Casimir inequalities for a spin-(1, 1, 3/2) Heisenberg strip with three sites and three squares per cell

Each cell n ∈ ℤ has spins aₙ, bₙ and cₙ of lengths 1, 1 and 3/2 (ħ = 1), and

H = Σₙ [aₙ·bₙ + aₙ·aₙ₊₁ + bₙ·bₙ₊₁ + bₙ·cₙ + cₙ·aₙ₊₁].

Bound the ground-state energy per cell, e, in exact rationals by adding angular momenta.

Bounds and percentage ranges are rounded outwards (lower ends down, upper ends up). The gap and percentages come from the printed bounds.

Averaged over n, let x = ⟨aₙ·bₙ⟩, y = ⟨aₙ·aₙ₊₁ + bₙ·bₙ₊₁⟩/2 and z = ⟨bₙ·cₙ + cₙ·aₙ₊₁⟩/2, so that e = x + 2y + 2z. A block here is two groups of spins, with one coupling inside each and one between them. The pairs in a group of total length A add up to [A(A + 1) − Σs(s + 1)]/2, and groups of lengths A ≥ B have a scalar product in [−B(A + 1), AB]. A block's lowest level, averaged over its images under the lattice's symmetries, is a linear inequality on the means, and a linear program combines these.

Single bonds give x ≥ −2, y ≥ −2 and z ≥ −5/2, so e ≥ −2 − 4 − 5 = −11.

Blocks of three spins:
- b₁·(a₁ + c₁) ≥ −1×(5/2 + 1), so x + z ≥ −7/2 (the last optimum had −9/2).
- a₂·(a₁ + a₃) ≥ −1×(2 + 1), so y ≥ −3/2 (was −2).
- a₂·(a₁ + c₁) ≥ −1×(5/2 + 1), so y + z ≥ −7/2 (was −9/2).
Then e = (x + z) + y + (y + z) ≥ −7/2 − 3/2 − 7/2 = −17/2 = −8.5. An optimal point is x = −3/2, y = −3/2, z = −2.

Blocks of up to four spins:
- b₁·(a₁ + c₁ + b₂) ≥ −1×(7/2 + 1), so x + y + z ≥ −9/2 (was −5).
- a₂·(a₁ + c₁ + a₃) ≥ −1×(7/2 + 1), so 2y + z ≥ −9/2 (was −5).
- c₁·(b₁ + a₂) ≥ −3/2×(2 + 1), so z ≥ −9/4.
Then e = (x + y + z) + (1/2)(2y + z) + (1/2)z ≥ −9/2 − 9/4 − 9/8 = −63/8 = −7.875. An optimal point is x = −9/8, y = −9/8, z = −9/4.

Blocks of five spins:
- a₂·(a₁ + c₁ + b₂ + a₃) ≥ −1×(9/2 + 1), so x + 2y + z ≥ −11/2 (was −45/8).
Then e = (x + 2y + z) + z ≥ −11/2 − 9/4 = −31/4 = −7.75. An optimal point is x = −5/4, y = −1, z = −9/4. Such blocks of six gain nothing in x, y and z alone.

All two-group blocks of up to six among seven consecutive spins (ordered a₁, b₁, c₁, a₂, …), with 12 unknowns, stay at −31/4.

From above, take products of blocks in which two groups at full length are coupled to their least total spin. The projection theorem gives the moments, and a bond between blocks has their product. Periods of 1, 2 and 3 cells were searched.
- Single spins, repeated every two cells: point a₁, c₁, b₂ up and b₁, a₂, c₂ down. Then x = −1, y = −1 and z = −3/2, so e ≤ −6.
- Pairs: nothing lower was found.
- Up to five spins, repeated every two cells: couple a₂ + c₂ + b₃ (spin 7/2) with b₂ + a₃ (spin 2) to total spin 3/2, pointing up, so that, for example, ⟨b₂·c₂⟩ = −27/14, ⟨a₂·b₂⟩ = −9/7, ⟨cᶻ₂⟩ = 81/70, ⟨aᶻ₂⟩ = 27/35 and ⟨bᶻ₂⟩ = −3/5; point c₁ down. Then x = −9/7, y = (−2×81/175 − 2×9/7)/4 = −153/175 and z = (−2×81/70 − 2×27/14)/4 = −54/35, so e ≤ −153/25 = −6.12.

Numerically, weighted clusters of 8 spins certify e ≥ −7.423 (0.4 s for the best cluster tried), and a matrix-product state of bond dimension 32 certifies e ≤ −7.139 (2 s). The gap between the rational bounds −31/4 and −153/25 is 1.63, about 23% of |e| ≈ 7.139. By the numerical bounds, the rational lower bound's own error is 20 to 38% of that gap.

The matrix-product state has x = −1.118, y = −1.060 and z = −1.951 (uncertified). Its excess over −31/4, which includes its own error, is the sum of each inequality's slack times its multiplier:

inequality | slack | multiplier | product
x + 2y + z ≥ −11/2 | 0.311 | 1 | 0.311
z ≥ −9/4 | 0.299 | 1 | 0.299

These products, from the rounded means, add up to 0.610.

With coupling J on the z bonds, e = x + 2y + 2Jz. Other blocks then matter too:
- a₂·(a₁ + b₂ + a₃) ≥ −1×(3 + 1), so x + 2y ≥ −4.

J | optimal x, y, z | e ≥
0 to 1/2 | −2, −1, −3/2 | −4 − 3J
1/2 to 4 | −5/4, −1, −9/4 | −13/4 − (9/2)J